The spectral gap from a supersymmetric partner

On the line let W = −(1/2) tanh³x + 2 tanh x and H₋ = −d²/dx² + W² − W′. Its gap Δ is the slowest relaxation rate of the diffusion dX = −2W(X)dt + √2·dB. Bound Δ.

Bounds are rounded outwards (lower ones down, upper ones up). Percentages come from the rounded numbers as printed.

With Q = d/dx + W, H₋ = Q†Q annihilates the normalizable exp(−∫W). QQ† has the same spectrum without that zero, so Δ is the lowest level of H = QQ† = −d²/dx² + V, with V = W² + W′. Put t = tanh x ∈ (−1, 1), so that t′ = 1 − t² and V = t⁶/4 − t⁴/2 + t²/2 + 2, which tends to 9/4 on the left and 9/4 on the right.

The Bakry–Émery bound Δ ≥ inf 2W′ says nothing, as 2W′ = 3t⁴ − 7t² + 4 gets down to 0.

For real w(x), integrating ‖ψ′ + wψ‖² by parts gives H = A†A + U, with A = d/dx + w and U = V + w′ − w². As A†A ≥ 0, Δ ≥ inf U, and a number lies under U if the difference can be written with no negative term.

With w = at, U = t⁶/4 − t⁴/2 + (−a² − a + 1/2)t² + a + 2, and inf U is largest near a = 0.207. For w = 5t/24,
  w′ = 5/24 − 5t²/24 and w² = 25t²/576
  U = t⁶/4 − t⁴/2 + 143t²/576 + 53/24
  U − 1271/576 = t⁶/4 − t⁴/2 + 143t²/576 + 1/576 = (1 − t²)[(1/4)t²(1 − t²) + 1/576] ≥ 0
so Δ ≥ 1271/576 > 2.206.

No orthogonality is needed for an upper bound on the partner. Take ψ = φ = (sech x)^(1/2), so that ψ′/φ = −t/2. Averaging over the normalized φ², (n + 1)⟨tⁿ⁺¹⟩ = n⟨tⁿ⁻¹⟩, so ⟨t²⟩ = 1/2, ⟨t⁴⟩ = 3/8 and ⟨t⁶⟩ = 5/16. Then
  kinetic = ⟨t²/4⟩ = 1/8
  potential = ⟨t⁶/4 − t⁴/2 + t²/2 + 2⟩ = 5/64 − 3/16 + 1/4 + 2 = 137/64
and Δ ≤ 1/8 + 137/64 = 145/64 < 2.266.

So 2.206 ≤ Δ ≤ 2.266, a gap of 2.7% of Δ itself. Numerically (uncertified) Δ ≈ 2.2163. On the same scale the lower bound misses it by 0.46%, and the upper by 2.2%.